Inner projections for two anyons with statistics parameter 2/5 in a trap, with inverse-quartic repulsion

Two anyons in a plane gain the phase exp(iπα), α = 2/5, on exchange, and their wavefunction vanishes at contact. They have H = ½(p₁² + p₂² + r₁² + r₂²) + V in oscillator units, with V = 3/r⁴ at distance r. E is the lowest level with relative angular momentum α and an unexcited centre of mass.

Bounds are rounded outwards (lower ones down, upper ones up). Gaps come from the printed numbers.

Write the state as f(r) times the free r^(2/5) exp(−r²/4). On f, H = 12/5 + K + V, and means ⟨…⟩ have the weight r^(9/5) exp(−r²/2). Here Krᵏ = k rᵏ − k(k + 4/5) rᵏ⁻², so Kr = −(9/5)/r + r and Kr² = −28/5 + 2r². Its levels are 0, 2, 4, … ⟨Krᵏ⟩ = 0 and ⟨r⟩ = μ = √2 Γ(19/10)/Γ(7/5) ≈ 1.532963 give ⟨r⁻¹⟩ = (5/9)μ, ⟨r²⟩ = 14/5, ⟨r³⟩ = (19/5)μ, ⟨r⁴⟩ = 336/25, ⟨r⁵⟩ = (551/25)μ, ⟨r⁶⟩ = 11424/125, ⟨r⁷⟩ = (21489/125)μ and ⟨r⁸⟩ = 502656/625.

Schwarz's inequality gives V ≥ |g⟩⟨g|/⟨g²/V⟩ for any g. Choosing g = (K − ε)f makes this weaker repulsion solvable: it lifts as many of K's levels above ε as the quadratic form G = ⟨fg⟩ + ⟨g²/V⟩ has negative directions. Try f = 1, with Kf = 0 and 1/V = r⁴/3:
⟨r⁴f²⟩ = ⟨r⁴⟩ = 336/25.
So G = (112/25)ε² − ε, negative from 0 to 0.223. Hence E − 12/5 ≥ 0.223.

At ε = 0.926, one level must be lifted:
f = 1 − 2.3r + 0.057r²
g = 4.14/r − 1.2452 − 0.1702r + 0.061218r²
⟨fg⟩ ≈ ⟨4.14/r − 10.7672 + 2.92974r + 0.381702r² − 0.150503r³ + 0.00348943r⁴⟩ ≈ −2.5113
⟨g²/V⟩ ≈ ⟨5.7132r² − 3.43675r³ + 0.047089r⁴ + 0.31025r⁵ − 0.0411631r⁶ − 0.0069462r⁷ + 0.00124921r⁸⟩ ≈ 2.5043.
G ≈ −0.0070 < 0, so E − 12/5 ≥ 0.926. Bazley's projection on 1, 2, 4, 8 and 16 of K's eigenfunctions gives 0.223, 0.470, 0.790, 0.932 and 0.9505.

Building f from the first n of 1, r, r², …, with Rayleigh–Ritz in r, r², r³, …, encloses E − 12/5. Gaps are relative to V's shift of this level, about 0.953.
n | lower | upper | gap | time
2 | 0.90 | 1.05 | 16% | 7 ms
3 | 0.926 | 0.972 | 4.8% | 10 ms
4 | 0.927 | 0.964 | 3.9% | 10 ms
6 | 0.943 | 0.960 | 1.8% | 20 ms
8 | 0.9514 | 0.9539 | 0.26% | 30 ms
12 | 0.95221 | 0.95294 | 0.077% | 50 ms
16 | 0.952604 | 0.952669 | 0.0068% | 0.10 s
24 | 0.9526328 | 0.9526400 | 0.00076% | 0.30 s
So 3.3526328 ≤ E ≤ 3.3526400.